Frustrating spins 1/2 on an 8-site fragment of the face-centred cubic lattice

All 8 sites have spin s = 1/2. H = Σ J Sᵢ·Sⱼ over 14 bonds:
J = 1 on 1–3, 2–3, 3–4, 3–5, 3–6, 5–7, 5–8, 6–7, 6–8
J = x on 1–4, 2–5, 2–6, 5–6, 7–8
As x rises from 0, bound the first point x* at which the ground state's total spin changes.

Bounds are rounded outwards (lower ones down, upper ones up), and the intercepts and slopes of the states' lines are rounded up. Percentages come from the printed bounds.

Write H = A + xB. For x ≤ 0, Lieb–Mattis applies to the sublattices {1,2,4,5,6} and {3,7,8}, of spins 5×1/2 = 5/2 and 3×1/2 = 3/2, so S = 1. Let E be the lowest energy with S = 1, and F that of the other 4 sectors. Certified diagonalization (<0.1 s) gives, at x = 0:
S | multiplets | energy ≥ | slope ⟨B⟩ ≤
0 | 14 | −3.031 | 0.167
1 | 28 | −3.490 | 1.055
2 | 20 | −2.715 | 1.059
3 | 7 | −0.937 | 1.218
4 | 1 | 2.249 | 1.251

Split B into solvable pieces, with S(…) summing spins:
  0.5 S(2,5,6)² ≥ 0.5×(1/2)×(3/2) = 0.375
  S₁·S₄ ≥ −(1/2)×(1/2 + 1) = −0.75
  S₇·S₈ ≥ −(1/2)×(1/2 + 1) = −0.75
Subtract the squares' s(s+1) terms, 1.5×0.75 = 1.125. So B ≥ 0.375 − 0.75 − 0.75 − 1.125 = −2.25. By Weyl, F ≥ −3.031 − 2.25x while E's state at x = 0 gives E ≤ −3.489 + 1.055x, so x* ≥ 0.458/3.305 ≥ 0.138.

E and F are concave, so they lie above their chords and below their states' lines ⟨A⟩ + x⟨B⟩. The spin holds while one of E's lines is under F's chords, and has changed once one of F's lines is under E's chords. A coarse scan first finds the spin changed at x = 1.5, so start there.
x = 1.5: E ≥ −3.545 with line −1.821 − 1.148x, and F ≥ −4.126 (S = 0) with line −0.749 − 2.249x.
  −3.489 + 1.055x minus F's chord is −0.458 at 0 and 2.2195 at 1.5, so x* ≥ 1.5×0.458/2.6775 ≥ 0.25.
  −0.749 − 2.249x minus E's chord is 2.741 at 0 and −0.5775 at 1.5, so x* ≤ 1.5×2.741/3.3185 ≤ 1.24.
x = 1: E ≥ −3.001 with line −1.999 − 0.999x, and F ≥ −3.001 (S = 0) with line −0.749 − 2.249x.
  −3.489 + 1.055x minus F's chord is −0.458 at 0 and 0.567 at 1, so x* ≥ 1×0.458/1.025 ≥ 0.44.
  −0.749 − 2.249x minus E's chord is 0.003 at 1 and −0.5775 at 1.5, so x* ≤ 1 + 0.5×0.003/0.5805 ≤ 1.01.
x = 0.7: E ≥ −2.938 with line −3.213 + 0.394x, and F ≥ −2.963 (S = 0) with line −2.948 − 0.02x.
  −3.213 + 0.394x minus F's chord is −0.182 at 0 and 0.0258 at 0.7, so x* ≥ 0.7×0.182/0.2078 ≥ 0.613.
  −2.948 − 0.02x minus E's chord is 0.542 at 0 and −0.024 at 0.7, so x* ≤ 0.7×0.542/0.566 ≤ 0.671.
x = 0.65: E ≥ −2.959 with line −3.257 + 0.46x, and F ≥ −2.963 (S = 0) with line −2.965 + 0.005x.
  −3.257 + 0.46x minus F's chord is −0.226 at 0 and 0.005 at 0.65, so x* ≥ 0.65×0.226/0.231 ≥ 0.635.
  −2.965 + 0.005x minus E's chord is 0.525 at 0 and −0.00275 at 0.65, so x* ≤ 0.65×0.525/0.52775 ≤ 0.647.
x = 0.64: E ≥ −2.9635 with line −3.2662 + 0.4732x, and F ≥ −2.9626 (S = 0) with line −2.9687 + 0.0097x.
  [0, 0.64] is safe: at worst, at 0.64, −2.9633 < −2.9626.
  −3.2662 + 0.4732x minus F's chord is −0.000752 at 0.64 and 0.00438 at 0.65, so x* ≥ 0.64 + 0.01×0.000752/0.005132 ≥ 0.6414.
  −2.9687 + 0.0097x minus E's chord is 0.001008 at 0.64 and −0.003395 at 0.65, so x* ≤ 0.64 + 0.01×0.001008/0.004403 ≤ 0.6423.

So 0.6414 ≤ x* ≤ 0.6423. The width is 0.14% of the lower end, and Weyl's bound reached 22% of that end. To first order in x, S = 0 would cross at (−3.031 + 3.49)/(1.055 − 0.167) ≈ 0.517. Classical spins start to cant near 0.333. Further diagonalization finds a ground state with S = 0 at x = 0.644; S = 0 or 1 (tied to rounding) at x = 1; S = 0 at x = 1.5, 2, 3, 5 and 10.